The 2pσ level of Li²⁺ beside an antiproton at R = 3 bohr

An electron in ℝ³ has H = −½Δ − 3/r_A + 1/r_B in atomic units, with A and B fixed 3 apart. In ξ = (r_A+r_B)/3 and η = (r_B−r_A)/3, 2pσ has axial angular momentum m = 0, no node in ξ and one node in η. We enclose the 2pσ eigenvalue E.

Bounds are rounded outwards (lower ones down, upper ones up). Gaps and percentages come from the printed numbers, unless stated otherwise.

At R = 0 the level is the 2p state of charge 2, at −1/2. At large R, 2pσ becomes A's n = 2 parabolic state with n₁ = 0, n₂ = 1, at −9/8. The multipole series −9/8 + 1/R + 1/R² + 2/(3R³) estimates −0.656, without proof.

With E = −(2/9)p², 2r_Ar_B(H−E) splits into
X = −∂(ξ²−1)∂ + p²(ξ²−1) − 6ξ on ξ > 1 and Y = −∂(1−η²)∂ + p²(1−η²) − 12η on |η| < 1.
Let α be X's lowest eigenvalue, and β Y's second. Both grow with p, and they cancel at the p of 2pσ. So any p and λ with α ≥ λ ≥ −β prove E ≥ −(2/9)p², and the reverse inequalities prove the reverse.

For a lower bound take p = 1.78 and λ = −3.19, and put ν = 6/2p = 150/89 and x = 3.56(ξ−1). Expand in Laguerre functions, f = e^(−x/2) Σ cₖLₖ(x). X is the diagonal 7.12(k+1/2) − ν(ν−1) − 6, plus D†D with D = x d/dx + x/2 − 61/89. D†D is a sum of squares that link neighbouring k. Dropping the squares that reach k ≥ 2 can only lower X + 3.19. It leaves a diagonal tail ≥ 13.8 and this form, exact in the proof and rounded here:
−0.4052c₀² + 6.715c₁² + (0.6854c₀ + c₁)².
Gaussian elimination, here and below on the exact form, gives the pivots 0.0646 (c₀), 0.444 (c₁). Each negative one counts an eigenvalue under λ, and with no negative pivot, α ≥ −3.19.

On series Σ (2l+1)uₗPₗ(η) of Legendre polynomials, Y − 3.19 has the form Σ [(2l+1)(l²+l−15.19)uₗ² + 12(l+1)(uₗ−uₗ₊₁)² + 3.1684(l+1)(l+2)(uₗ−uₗ₊₂)²/(2l+3)]. Dropping the squares that reach l ≥ 7 leaves a tail ≥ 40.81 and this symmetric 7×7 band matrix:
l | diagonal | to l+1 | to l+2 | pivot
0 | −1.078 | −12 | −2.112 | −1.08
1 | 0.2321 | −24 | −3.802 | 134
2 | 21.59 | −36 | −5.432 | 25.7
3 | 72.51 | −48 | −7.041 | 22.0
4 | 165.4 | −60 | −8.641 | 23.7
5 | 302.0 | −72 | – | 44.3
6 | 429.2 | – | – | 199
With one negative pivot, β ≥ 3.19 and E ≥ −(2/9)(1.78)² ≥ −0.7041.

For an upper bound keep every square, but set the coefficients with k ≥ 2 or l ≥ 7 to zero, which can only raise α and β. At p = 1.77, λ = −3.2 and ν = 100/59, X + 3.2 gives
−0.4378c₀² + 6.642c₁² + (0.6949c₀ + c₁)² + (−0.3051c₁)²,
which is about −0.50 at (c₀, c₁) = (8, −1), so α < −3.2. Y − 3.2 gives Σ [(2l+1)(l²+l−15.2)uₗ² + 12(l+1)(uₗ−uₗ₊₁)² + 3.1329(l+1)(l+2)(uₗ−uₗ₊₂)²/(2l+3)]:
l | diagonal | to l+1 | to l+2 | pivot
0 | −1.111 | −12 | −2.089 | −1.11
1 | 0.1595 | −24 | −3.759 | 130
2 | 21.46 | −36 | −5.371 | 25.4
3 | 72.32 | −48 | −6.962 | 21.0
4 | 165.1 | −60 | −8.544 | 16.6
5 | 311.9 | −72 | – | −60.0
6 | 524.6 | – | – | 730
With 2 negative pivots, β < 3.2 and E < −0.6962.

Keeping N Laguerre and L Legendre terms, and tuning p, gives these bounds on E. The spreads are the distances between the two bounds on α, and on β, at the true p.
N | L | α spread | β spread | lower | upper | gap/(−E) | time
0 | 0 | – | – | −13.9 | none | – | 7 ms
2 | 3 | 0.0008 | 6 | −2.01 | −0.41 | 228% | 8 ms
2 | 5 | 0.0008 | 0.7 | −0.804 | −0.688 | 17% | 8 ms
2 | 7 | 0.0008 | 0.005 | −0.70242 | −0.70158 | 0.12% | 9 ms
3 | 9 | 1×10⁻⁵ | 6×10⁻⁶ | −0.7016545 | −0.7016514 | 0.00044% | 10 ms
4 | 11 | 7×10⁻⁷ | 2×10⁻⁹ | −0.701652104 | −0.701652010 | 1.3×10⁻⁵% | 10 ms
5 | 11 | 4×10⁻⁸ | 2×10⁻⁹ | −0.7016520406 | −0.7016520340 | 9.4×10⁻⁷% | 10 ms
The first row, with no squares, solves 2p + 3/p − 9/p² = 16. With long cuts but one whole group of squares omitted, the bound is −4.86 without 12(1−η) (593% too low), −1.47 without p²(1−η²) (110% too low) and −0.753 without D†D (7.3% too low). The estimate −0.656 was 6.5% too high.

Uncertified, the eigenfunctions of X and Y for 2pσ have ⟨ξ⟩ = 1.335, ⟨ξ²⟩ = 1.890, ⟨η⟩ = 0.407 and ⟨η²⟩ = 0.319. So ⟨1/r_A⟩ = (2/3)(1.335 + 0.407)/(1.890 − 0.319) = 0.739, ⟨1/r_B⟩ = (2/3)(1.335 − 0.407)/(1.890 − 0.319) = 0.394. Their unrounded values give ⟨−½Δ⟩ = 1.12 and, by the virial theorem, dE/dR = −0.14.

Stretching the pair in 2pσ, cuts that reach a gap of 0.01% before rounding give:
R | p | N | L | E
1.5 | 0.73 | 3 | 7 | [−0.47201, −0.47200]
3 | 1.8 | 3 | 8 | [−0.70169, −0.70165]
5 | 3.3 | 2 | 10 | [−0.88365, −0.88360]
8 | 5.6 | 2 | 12 | [−0.98352, −0.98348]
12 | 8.6 | 2 | 14 | [−1.0345, −1.0343]
25 | 18 | 2 | 20 | [−1.0834, −1.0833]